Extinction rate of a population with infection

Each site of an infinite chain is empty (0) or holds a particle (1). Strings of adjacent sites change as follows:
1 → 0 at rate 1
10 → 11 and 01 → 11 at rate 0.5 each
Bound the gap α above the empty state: the supremum of the rates at which the mean particle number decays exponentially from every finite start.

Bounds are rounded outwards (lower ones down, upper ones up). The percentage width comes from the printed bounds.

Let [w] count the occurrences of a pattern w, with * for any site, and let a prime denote the expected rate of change. Empty sites can be eliminated, as in [10] = [1] − [11]. Then
[1]′ = −[11]
[11]′ = [1] − 3[11] + [1*1] − [111]
[1*1]′ = [11] − 2[1*1] − [111] + [1**1] − 0.5[1*11] − 0.5[11*1]
[111]′ = [11] + [1*1] − 5[111] + 0.5[1*11] + 0.5[11*1] − [1111]

Lower bounds. These equations need not close. It is enough to find a combination F, at least a multiple of the particle number, with F′ ≤ −γF in every finite configuration; then α ≥ γ.
- F = [1] has F′ = −[11]. On the configurations 1, 11, 101, 111, 1001, 1011, 1101, 1111, −F′/F is 0, 0.50, 0, 0.67, 0, 0.33, 0.33, 0.75. In general −F′ = [11] ≥ 0, which does not show decay.
- F = 50[1] − 19[11] = 31[1] + 19[01] has F′ = −19[1] + 7[11] − 19[1*1] + 19[111]. On the configurations 1, 11, 101, 111, 1001, 1011, 1101, 1111, −F′/F is 0.38, 0.38, 0.57, 0.38, 0.38, 0.53, 0.53, 0.38. In general −F′ − 0.38F = 0.22[11] + 19[101] ≥ 0, so α ≥ 0.38.
- F = 30[1] − 12[11] − 5[1*1] + 4[111] = 17[1] + 8[01] + 5[001] + [011] has F′ = −12[1] + 5[11] + 2[1*1] − 3[111] − 5[1**1] + 4.5[1*11] + 4.5[11*1] − 4[1111]. On the configurations 1, 11, 101, 111, 1001, 1011, 1101, 1111, −F′/F is 0.40, 0.40, 0.40, 0.42, 0.48, 0.40, 0.40, 0.43. In general −F′ − 0.39F = 0.14[1] + 0.11[101] + 1.23[111] + 0.16[0010] + 5[1001] + 0.34[1011] + 0.5[1101] ≥ 0, so α ≥ 0.39.

Upper bounds. Ending the process once its particles span more than 3 sites only speeds the decay. The shapes 1, 11, 101, 111 then have the generator G = [[−2,1,0,0], [2,−3,0,1], [2,0,−4,1], [0,2,1,−4]]. The vector f = (12, 16, 11, 13) has −Gf = (8, 11, 7, 9) ≤ 0.693f, so α ≤ 0.693. Widths 2, 4, 6, 9, 12 with f optimized give 1.00, 0.543, 0.447, 0.4150, 0.40995 (the last in 4 s).

An F with F′ ≥ −γF likewise gives α ≤ γ. Linear programs over the patterns up to each length, verified in integers, give:
length | α ≥ | α ≤ | seconds
1 | none | 1.00 | 0.2
2 | 0.381 | 0.586 | 0.2
3 | 0.4038 | 0.486 | 0.2
4 | 0.4077 | 0.447 | 0.2
5 | 0.4086 | 0.428 | 0.2
6 | 0.4089 | 0.4189 | 0.4
8 | 0.40899 | 0.4118 | 5

So 0.40899 ≤ α ≤ 0.40995, a width of 0.23% of the upper bound. Of the lengths tried, 2 is the first to prove exponential extinction.